Four-photon Rabi model: can a converged truncation be trusted?

A doublet (σz = ±1, σ₊ = σ₋† = |↑⟩⟨↓|) couples to an untruncated oscillator a. In units of a's quantum,
H = a†a + 1.5σz + 0.004(a⁴ + a†⁴)(σ₊ + σ₋).
Among the states that H connects to |0,↓⟩ (no quanta), the lowest level seems to settle when a few are kept. Is that plateau the sector's ground energy?

Bounds are rounded outwards (lower ones down, upper ones up).

a⁴σ₊ annihilates |0,↓⟩, and a†⁴σ₊ and a†⁴σ₋ alternately generate |0,↓⟩, |4,↑⟩, |8,↓⟩, |12,↑⟩, |16,↓⟩, …. In this chain d(n) = ⟨n|H|n⟩ and β(n) = ⟨n−1|H|n⟩², counting sites from 0.
|8j,↓⟩: d(2j) = 8j − 1.5, β(2j) = 0.000016(8j)(8j−1)(8j−2)(8j−3).
|8j+4,↑⟩: d(2j+1) = (8j+4) + 1.5 = 8j + 5.5, β(2j+1) = 0.000016(8j+4)(8j+3)(8j+2)(8j+1).
Thus d = −1.5, 5.5, 6.5, 13.5, 14.5, 21.5, 22.5, 29.5, … and β = 0, 0.000384, 0.02688, 0.19008, 0.69888, 1.86048, 4.080384, 7.8624, ….

Cut after sites 1, 2, 3, 4, 6 and 8, the chain gives the upper bounds −1.50005485, −1.50005488, −1.50005488, −1.50005488, −1.50005488 and −1.50005488.

Further along, a flat wave of alternating sign has about this energy:
n | (d(n) + d(n+1))/2 | β(n+1) | β(n+2) | mean d minus both √β
2 | 10 | 0.19008 | 0.69888 | 8.73
4 | 18 | 1.86048 | 4.080384 | 14.6
10 | 42 | 52.128384 | 74.71872 | 26.1
20 | 82 | 740.928384 | 895.44576 | 24.9
40 | 162 | 11155.584384 | 12295.26144 | −54.5
100 | 402 | 419929.920384 | 436873.40928 | −907
200 | 802 | 6635879.040384 | 6769175.91168 | −4376

Far out, d grows as 8j and √β as 0.256j². Put the amplitudes 1, −1, … on the 2 sites from n = 2j, which have one link between them. The energy is (Σd − 2Σ√β)/2:
j | Σd | Σ√β ≥ | energy ≤
5 | 84 | 7.21 | 34.8
25 | 404 | 164.01 | 38.0
50 | 804 | 648.01 | −246.0
100 | 1604 | 2576.01 | −1774.0
500 | 8004 | 64080.01 | −60078.0
Its leading term is (0 − 2·0.256/2)j² ≈ −0.256j², which tends to −∞. So H has no lower bound in this sector, and −1.50005488 is not a ground-state energy.

Longer cuts give −1.50005488 after site 30, −79.14 after site 50 and −753 after site 100.